Sharing out the kinetic energy in Li₂H₄⁹⁺ as a piece of the square lattice

Nuclei 1–6, of charges 1, 3, 1, 1, 3, 1, are fixed in the xy plane at (0,0), (0,1), (0,2), (1,1), (1,2) and (2,2), in units of 0.5. An electron in ℝ³, at distances r₁, …, r₆ from them, has H = −½Δ − 1/r₁ − 3/r₂ − 1/r₃ − 1/r₄ − 3/r₅ − 1/r₆ in atomic units. How well do fragments of fewer than 6 nuclei bound its ground energy E from below?

Bounds are rounded outwards (lower ones down, upper ones up). Gaps, and the percentages of them closed, come from the printed bounds.

The point group C₂v makes the sites within {1,6} and {2,5} equivalent. The distances are
site | to 1 | to 2 | to 3 | to 4 | to 5 | to 6
1 | 0 | 0.5 | 1 | 0.707 | 1.12 | 1.41
2 | 0.5 | 0 | 0.5 | 0.5 | 0.707 | 1.12
3 | 1 | 0.5 | 0 | 0.707 | 0.5 | 1
4 | 0.707 | 0.5 | 0.707 | 0 | 0.5 | 0.707

If H is an average of Hamiltonians with charges on fewer sites, E is at least the average of their ground energies, since H's ground state is a trial state for each of these fragments. If each fragment's weight is shared among its images under C₂v, it's enough to match the total charges 2 on {1,6}, 6 on {2,5}, 1 on {3} and 1 on {4}. Single atoms do best with charge 10 each and the weights 1/5, 3/5, 1/10 and 1/10, which gives E ≥ −50. For more sites, a search with linear programs picks weights, and charges in steps of 0.5. Beyond pairs it skips some sets of sites, favouring the most spread out. Pairs are certified in spheroidal coordinates, larger fragments by Birman–Schwinger.

With nearest-neighbour pairs:
−½Δ − 4/r₁ − 6/r₂ (sites 0.5 apart) ≥ −26.61, weight 1/2
−½Δ − 6/r₂ − 4/r₃ (sites 0.5 apart) ≥ −26.61, weight 1/4
−½Δ − 6/r₂ − 4/r₄ (sites 0.5 apart) ≥ −26.61, weight 1/4
The charges add up: (1/2)(4) = 2 on {1,6}; (1/2)(6) + (1/4)(6) + (1/4)(6) = 6 on {2,5}; (1/4)(4) = 1 on {3}; (1/4)(4) = 1 on {4}. So E ≥ −(1/2)(26.61) − (1/4)(26.61) − (1/4)(26.61) ≥ −26.61.

With all pairs:
−½Δ − 5/r₁ − 5/r₅ (sites 1.12 apart) ≥ −17.38, weight 2/5
−½Δ − 5/r₂ − 5/r₅ (sites 0.707 apart) ≥ −21.07, weight 2/5
−½Δ − 5/r₃ − 5/r₄ (sites 0.707 apart) ≥ −21.07, weight 1/5
The charges add up: (2/5)(5) = 2 on {1,6}; (2/5)(5) + (2/5)(10) = 6 on {2,5}; (1/5)(5) = 1 on {3}; (1/5)(5) = 1 on {4}. So E ≥ −(2/5)(17.38) − (2/5)(21.07) − (1/5)(21.07) ≥ −19.60.

With triples:
−½Δ − 3/r₁ − 3.5/r₂ − 4.5/r₅ (sites 0.5, 1.12, 0.707 apart) ≥ −19.39, weight 1/6
−½Δ − 4.5/r₁ − 3/r₃ − 3.5/r₅ (sites 1, 1.12, 0.5 apart) ≥ −17.54, weight 1/3
−½Δ − 3.5/r₂ − 2/r₄ − 3.5/r₅ (sites 0.5, 0.707, 0.5 apart) ≥ −16.92, weight 1/2
The charges add up: (1/6)(3) + (1/3)(4.5) = 2 on {1,6}; (1/6)(8) + (1/3)(3.5) + (1/2)(7) = 6 on {2,5}; (1/3)(3) = 1 on {3}; (1/2)(2) = 1 on {4}. So E ≥ −(1/6)(19.39) − (1/3)(17.54) − (1/2)(16.92) ≥ −17.54.

With quadruples:
−½Δ − 2.5/r₁ − 2.5/r₂ − 2/r₃ − 3.5/r₅ (sites 0.5, 1, 1.12, 0.5, 0.707, 0.5 apart) ≥ −17.57, weight 5/13
−½Δ − 1/r₁ − 3/r₂ − 1.5/r₄ − 3.5/r₅ (sites 0.5, 0.707, 1.12, 0.5, 0.707, 0.5 apart) ≥ −15.72, weight 1/13
−½Δ − 1.5/r₁ − 3/r₂ − 1.5/r₄ − 3.5/r₅ ≥ −16.43, weight 6/13
−½Δ − 3.5/r₁ − 3/r₃ − 2.5/r₄ − 2.5/r₅ (sites 1, 0.707, 1.12, 0.707, 0.5, 0.5 apart) ≥ −18.58, weight 1/13
The charges add up: (5/13)(2.5) + (1/13)(1) + (6/13)(1.5) + (1/13)(3.5) = 2 on {1,6}; (5/13)(6) + (1/13)(6.5) + (6/13)(6.5) + (1/13)(2.5) = 6 on {2,5}; (5/13)(2) + (1/13)(3) = 1 on {3}; (1/13)(1.5) + (6/13)(1.5) + (1/13)(2.5) = 1 on {4}. So E ≥ −(5/13)(17.57) − (1/13)(15.72) − (6/13)(16.43) − (1/13)(18.58) ≥ −16.98.

All 6 nuclei together, with 12 Sturmian shells each, give −16.626 ≤ E ≤ −16.602 in 1.9 s. Gaps are measured from −16.602.
fragments | site sets tried | lower | gap/(−E) | previous gap closed | added time
atoms | 4 | −50 | 201% | – | –
nearest-neighbour pairs | 3 | −26.61 | 60% | 70% | 0.4 s
all pairs | 9 | −19.60 | 18% | 70% | 0.4 s
triples | 9 | −17.54 | 5.6% | 69% | 11 s
quadruples | 7 | −16.98 | 2.3% | 60% | 30 s

By weight, the chosen pairs are 0.872 apart, against 0.765 over all 15 pairs. Searching again without one pair and its equivalents takes −19.60 to −24.01 for {2,5}, −20.47 for {3,4} and −20.09 for {1,5}. The pair bound lets each fragment choose its own state, with these uncertified moments:
state | ⟨−½Δ⟩ | ⟨1/r⟩ at 1,6 | ⟨1/r⟩ at 2,5 | ⟨1/r⟩ at 3 | ⟨1/r⟩ at 4
{1,5}, charges 5, 5 | 11.3 | 2.87 | 2.87 | – | –
{2,5}, charges 5, 5 | 11.2 | – | 3.23 | – | –
{3,4}, charges 5, 5 | 11.2 | – | – | 3.23 | 3.23
all 6 | 6.1 | 1.36 | 2.59 | 2.15 | 2.28
On average they pay 11.2 of kinetic energy for 30.8 of attraction, where the real state pays 6.1 for 22.7.